Quantum Max Cut on a graph with 10 vertices and 19 edges

On 10 qubits, hᵢⱼ = (1 − SWAPᵢⱼ)/2 projects on a singlet. Bound the top eigenvalue λ of Σ hᵢⱼ over the 19 edges 1–2, 1–4, 1–7, 2–3, 2–9, 3–4, 3–5, 3–10, 4–5, 4–6, 5–6, 5–10, 6–7, 6–8, 7–8, 7–9, 8–9, 8–10, 9–10.

Bounds are rounded outwards (lower ones down, upper ones up). Percentages come from the printed bounds, and the share of λ that the matching achieves is rounded down.

Any state's score bounds λ from below. A maximum cut, {1,3,6,9,10} | {2,4,5,7,8}, misses 3–10, 4–5, 7–8, 9–10, and scores 15/2 as a product state. Singlets on the matching 1–7, 2–9, 3–10, 4–5, 6–8 leave 1/4 on the other edges, and score 5 + 14/4 = 8.5.

From above, a star of d edges has Σh ≤ (d+1)/2, so the positive parts of 2⟨h⟩ − 1 form a fractional matching. Its dual, yᵢ + yⱼ ≥ 1 with y = 1/2 on every vertex, gives λ ≤ (19 + 5)/2 = 12.

Squares of Hermitian operators are nonnegative, and expand by h² = h and {hᵢⱼ, hᵢₖ} = (hᵢⱼ + hᵢₖ − hⱼₖ)/2. Images are under the 4 symmetries generated by (1 2)(3 4)(6 10)(7 9) and (1 2)(3 7)(4 9)(5 8)(6 10).
  (9 − 4h₁,₂ − 5(h₁,₄ + h₁,₇))² = 81 − 36h₁,₂ − 42.5(h₁,₄ + h₁,₇) − 10(h₂,₄ + h₂,₇) − 12.5h₄,₇, weight 12, 2 images
  (7 − 3(h₁,₄ + h₄,₅) − 4h₃,₄ − 2h₄,₆)² = 49 − 19.5(h₁,₄ + h₄,₅) − 24h₃,₄ − 14h₄,₆ − 6(h₁,₃ + h₃,₅) − 4.5h₁,₅ − 3(h₁,₆ + h₅,₆) − 4h₃,₆, weight 18, 4 images
  (7 − 2(h₃,₁₀ + h₉,₁₀) − 4(h₅,₁₀ + h₈,₁₀))² = 49 − 14(h₃,₁₀ + h₉,₁₀) − 24(h₅,₁₀ + h₈,₁₀) − 4(h₃,₅ + h₃,₈ + h₅,₉ + h₈,₉) − 2h₃,₉ − 8h₅,₈, weight 20, 2 images
  (3 − 2(h₃,₅ + h₃,₁₀ + h₅,₁₀))² = 9 − 6(h₃,₅ + h₃,₁₀ + h₅,₁₀), weight 55, 4 images
The weighted sum is ≥ 0, with constant 2×12×81 + 4×18×49 + 2×20×49 + 4×55×9 = 9412. Dropping non-edges, each coefficient of −h should reach 864:
  1–2: 2×12×36 = 864
  1–4, 1–7, 2–3, 2–9: 12×42.5 + 18×19.5 = 861, short by 3 each
  3–4, 7–9: 2×18×24 = 864
  3–5, 4–5, 7–8, 8–9: 18×6 + 18×19.5 + 20×4 + 55×6 = 869
  3–10, 4–6, 6–7, 9–10: 18×14 + 20×14 + 55×6 = 862, short by 2 each
  5–6, 5–10, 6–8, 8–10: 18×3 + 20×24 + 55×6 = 864
Since h ≤ 1, λ ≤ (9412 + 20)/864 < 10.9167.

Diagonalization certifies 10.18683 ≤ λ ≤ 10.18684. Measured from the lower end, the stars are 18% off and these squares 7.2%. At level k of a hierarchy, a semidefinite program finds the best sum of squares of degree-k polynomials in Paulis or swaps:
  Pauli level 1 (16 moments): λ ≤ 14.2875, 40% off
  swap level 1 (194 moments): λ ≤ 10.3673, 1.8% off
  Pauli level 2 (194 moments, 0.1 s): λ ≤ 10.2458, 0.58% off
  swap level 1 plus products of two edges (940 moments, 2 s): λ ≤ 10.18684, <0.001% off

Uncertified ⟨h⟩ at swap level 1 (in brackets, the top eigenstate), for one edge of each symmetry class: 0.64 (0.65) on 1–2, 0.66 (0.65) on 1–4, 0.70 (0.74) on 3–4, 0.34 (0.30) on 3–5, 0.44 (0.39) on 3–10, 0.65 (0.68) on 5–6. The relaxation puts 12.012 on the 36 pairs within {1…7,9,10}, where a total spin ≥ 1/2 allows (9 − 1)(9 + 3)/8 = 12. That constraint with its symmetry images gains almost nothing.

Total spin 5 scores 0. For each lower total spin S, the top eigenvalue, and its bound from swap level 1 with ⟨hS²⟩ = S(S+1)⟨h⟩ imposed:
  S = 4, irrep [9,1], dimension 10 − 1 = 9: x/2 ≈ 3.281, where x² − 9x + 16 = 0; bound 3.348
  S = 3, irrep [8,2], dimension 45 − 10 = 35: 6.076; bound 6.275
  S = 2, irrep [7,3], dimension 120 − 45 = 75: 8.137; bound 8.404
  S = 1, irrep [6,4], dimension 210 − 120 = 90: 9.515; bound 9.790
  S = 0, irrep [5,5], dimension 252 − 210 = 42: 10.187; bound 10.362
Only S = 0 has a bound reaching λ.

By the printed squares alone, the matching achieves 8.5/10.9167 ≥ 77.8% of λ.